A spin glass with local fields on the triangular lattice, repeating every 9 sites

The infinite triangular lattice consists of the integer points (x, y), with metric R² = x² + xy + y². Spins σ = ±1 have H = −Σ J σσ′ − Σ η σ, with bonds on the pairs at R² = 1. The couplings have periods (3,0) and (0,3). Counting x from 0 along each row, the rows y = 0 to 2 of a cell are abc, def, ghi. Two letters name a bond, which may cross into the next cell. Unless listed, J = 1 and η = 0.

Sample 1: J = −1 on be, cf, de, dg, di, gh.
Sample 2: J = −1 on ad; η = −1 on d; η = 1 on h; η = −2 on a; η = 2 on g.
Sample 3: J = −1 on ah, bd, de; η = −2 on h.
Sample 4: J = −1 on af, ag, bh, ce; η = −1 on d; η = −2 on c.

Bound each sample's ground-state energy per cell, E₀, over all configurations of the infinite lattice.

Per cell, E = −S + 2W, where S is the sum of the strengths |J| and |η|, and W is that sum over the broken (positive) terms. A loop with a negative product of J, or a path [a…b] with a negative product of J and its two end fields, must break one of these terms. If such loops and paths are weighted so that those through each term add to at most its strength, their total weight is at most W. Those tried here repeat no letter, paths have at most 6 terms, and loops must close in the infinite lattice.

Sample 1 has S = 27. Its shortest candidates have 3 terms (acf, agh, bce, cef, dfi, egh), and the best weights give W ≥ 4.
The certificate puts weight 1 on agh, acf, bce, dfi. So E₀ ≥ −27 + 2·4 = −19.
Setting σ = +1 only on a, b, c, d, and reversing all spins with each step of (0,3), breaks af, ce, df, gh, so W = 4 and E₀ = −19. A ground state can break terms with spare strength only at zero density, and here these are ab, ad, bd, bh, bi, cg, ci, de, dg, ef, eg, eh, fh, gi, hi.

Sample 2 has S = 33. Its shortest candidates have 3 terms ([ad], [ag], [ah], [dg], abd, adf), and the best weights give W ≥ 4.
The certificate puts weight 1 on abd, [ag], [ah], [dg]. So E₀ ≥ −33 + 2·4 = −25.
Setting σ = +1 on the whole cell breaks ad, a, d (a single letter is a field), so W = 4 and E₀ = −25. Strength is spare on ac, af, bc, be, bh, bi, ce, cf, cg, ci, de, df, di, ef, eg, eh, fh, fi, gh, gi, hi.

Sample 3 has S = 29. Its shortest candidates have 3 terms (abd, abh, agh, deg), and the best weights give W ≥ 3.
The certificate puts weight 1 on agh, abd, deg. So E₀ ≥ −29 + 2·3 = −23.
Setting σ = −1 on the whole cell breaks ah, bd, de, so W = 3 and E₀ = −23. Strength is spare on ac, af, bc, be, bh, bi, ce, cf, cg, ci, df, di, ef, eh, fh, fi, gi, hi, h.

Sample 4 has S = 30. Its shortest candidates have 3 terms (abh, acf, acg, adf, agh, bce, bhi, cef), and the best weights give W ≥ 4.
The certificate puts weight 1 on agh, acf, bhi, bce. So E₀ ≥ −30 + 2·4 = −22.
Setting σ = −1 on the whole cell breaks af, ag, bh, ce, so W = 4 and E₀ = −22. Strength is spare on ab, ad, bd, cg, ci, de, df, dg, di, ef, eg, eh, fh, fi, gi, c, d.

All this took 0.07 s.